From density inequalities to an energy bound: W¹⁴⁺

The tungsten ion W¹⁴⁺ has 60 electrons and a fixed nucleus, with H = Σᵢ(−½∇ᵢ² − 74/rᵢ) + W (continuum, nonrelativistic, atomic units), where W sums 1/rᵢⱼ over 1770 pairs. A state with density ρ has kinetic energy T ≥ K∫ρ^(5/3) with K = 2.235 (Lieb–Thirring, with Frank, Hundertmark, Jex and Nam's constant), and ⟨W⟩ ≥ D(ρ) − C∫ρ^(4/3) with C = 1.68 (Lieb–Oxford), where D is the Hartree energy. Use them to bound W¹⁴⁺'s lowest energy E.

Bounds are rounded outwards (lower ones down, upper ones up). Gaps and percentages come from the printed numbers.

The Hartree–Fock determinant [Kr] 4d¹⁰ 4f¹⁴ ¹S gives E ≤ −15223. It has T = 15224 against K∫ρ^(5/3) = 11280, and a repulsion 295 below its Hartree energy against the allowance C∫ρ^(4/3) = 644 (ρ spherically averaged). So Lieb–Thirring gives away 3944, or 26% of T, and Lieb–Oxford 349.

Without W, Lieb–Thirring gives E ≥ −1.471 × 74² × 60^(1/3) ≥ −31536, where the exact shells give −74²(2/2 + 8/8 + 18/18 + 32/32) ≥ −21904. To keep W, use D(ρ) ≥ ∫Vρ − D(σ), which drops D(ρ − σ) ≥ 0. Here σ is a sum of Gaussians of charges q and radii a, with the potential V = Σq erf(r/a)/r. Then E ≥ 60μ − D(σ) + ∫min[Kρ^(5/3) − Cρ^(4/3) − (74/r − V + μ)ρ], minimized over ρ at each point. With (q, a) = (1.1, 0.0082), (7, 0.039), (20.6, 0.13), (30.8, 0.36) and μ = −15, E ≥ −23483. That is still 1579 below the bare shells.

Instead, apply Lieb–Thirring only to a share ε of T, just to tame the concave term, and keep the rest exact. As f(ρ) = εKρ^(5/3) − Cρ^(4/3) ≥ −C²ρ/(4εK), that costs about εT + 60C²/(4εK) = 15224ε + 18.9/ε, which suggests ε ≈ 0.035. The full bound is best at ε = 0.034, which leaves 60 electrons in h = −0.483∇² − 74/r + V − C²/(0.136K), a shift of about 9.29. Then (q, a) = (1.3, 0.012), (5.6, 0.048), (17.4, 0.14), (35.2, 0.44) gives D(σ) ≤ 5510.17 (the unrounded sum of self-energies near 56.2, 261, 863, 1123 and cross terms near 166, 182, 117, 743, 503, 1497) and, per electron, the lower bounds 1s² −2419.27, 2s² −410.37, 2p⁶ −393.30, 3s² −107.53, 3p⁶ −99.77, 3d¹⁰ −85.38, 4s² −36.12, 4p⁶ −32.94, 4d¹⁰ −27.19, 5s² −20.16, 4f¹² −19.75, so E ≥ −10505.66 − 5510.17 ≥ −16016.

A better line under f is a tangent to its convex envelope g, taken at the local value of σ: f(ρ) ≥ g(σ) + g′(σ)(ρ − σ). For ε = 0.049, g = f above ρ = (C/(2εK))³ = 451, where the determinant has about 15 electrons. Now h = −0.4755∇² − 74/r + V + g′(σ), with (q, a) = (0.18, 0.0062), (1.2, 0.014), (5.2, 0.049), (15.9, 0.13), (33.6, 0.4), (3.9, 0.81). The tables give its terms at a few radii (adding V's parts as rounded), and then its filled levels beside the unscreened ones.

r | σ | V | g′(σ)
0.01 | 66200 | 18 + 83 + 118 + 138 + 95 + 5 = 457 | 208
0.02 | 18300 | 9 + 57 + 113 + 137 + 95 + 5 = 416 | 67.7
0.05 | 4020 | 4 + 24 + 89 + 131 + 94 + 5 = 347 | 10.5
0.1 | 932 | 2 + 12 + 52 + 115 + 93 + 5 = 279 | −4.46
0.2 | 197 | 0.9 + 6.0 + 26.0 + 77.1 + 87.4 + 5.3 = 202.7 | −6.44
0.5 | 20.7 | 0.4 + 2.4 + 10.4 + 31.8 + 62.0 + 4.8 = 111.8 | −6.44
1 | 0.469 | 0.2 + 1.2 + 5.2 + 15.9 + 33.6 + 3.6 = 59.7 | −6.44

subshell | electrons | −74²/(1.902n²) | determinant's orbital energy | level ≥
1s | 2 | −2879 | −2373 | −2329.55
2s | 2 | −720 | −403 | −399.51
2p | 6 | −720 | −386 | −385.13
3s | 2 | −320 | −102 | −103.85
3p | 6 | −320 | −93.7 | −96.92
3d | 10 | −320 | −79.3 | −83.62
4s | 2 | −180 | −29.1 | −33.05
4p | 6 | −180 | −25.8 | −30.07
4d | 10 | −180 | −19.7 | −24.51
5s | 2 | −115 | empty | −17.18
4f | 12 | −180 | −11.7 | −17.11

With D(σ) ≤ 5546.92 (the unrounded sum of self-energies near 2.08, 41.0, 220, 776, 1126, 7.49 and cross terms near 15.9, 21.4, 24.8, 17.1, 0.978, 138, 165, 114, 6.52, 672, 489, 28.2, 1433, 85.3, 164) and ∫[σg′(σ) − g(σ)] ≤ 199.08, E ≥ −10125.62 − 5546.92 − 199.08 ≥ −15872. Other shares, with σ refitted, give:

ε | constant shift: E ≥ | tangent: E ≥ | gain
0.01 | −16979 | −16977 | 2
0.02 | −16185 | −16159 | 26
0.1 | −16782 | −16009 | 773
0.2 | −18762 | −16443 | 2319

Evaluating each step in the determinant splits the gap (uncertified):

step | constant, ε = 0.034 | tangent, ε = 0.049
Lieb–Oxford | 349 | 349
Lieb–Thirring on εT | 134 | 193
replacing f by a line | 296 | 97
D(ρ − σ) | 1 | 1
the rest (orbital relaxation, mesh and rounding) | 13 | 9

The pointwise, constant and tangent bounds miss the determinant by 54%, 5.2% and 4.3% of its energy. In the last, Lieb–Oxford causes 54% of the gap. The bound −15872 closes 90% of the bare shells' gap. Onsager's smearing, which needs no share of T, gives the best bound, E ≥ −15507. The pointwise, constant and tangent bounds took 0.9, 2 and 11 seconds, but the constant one started from the σ of Onsager's bound, which took 6.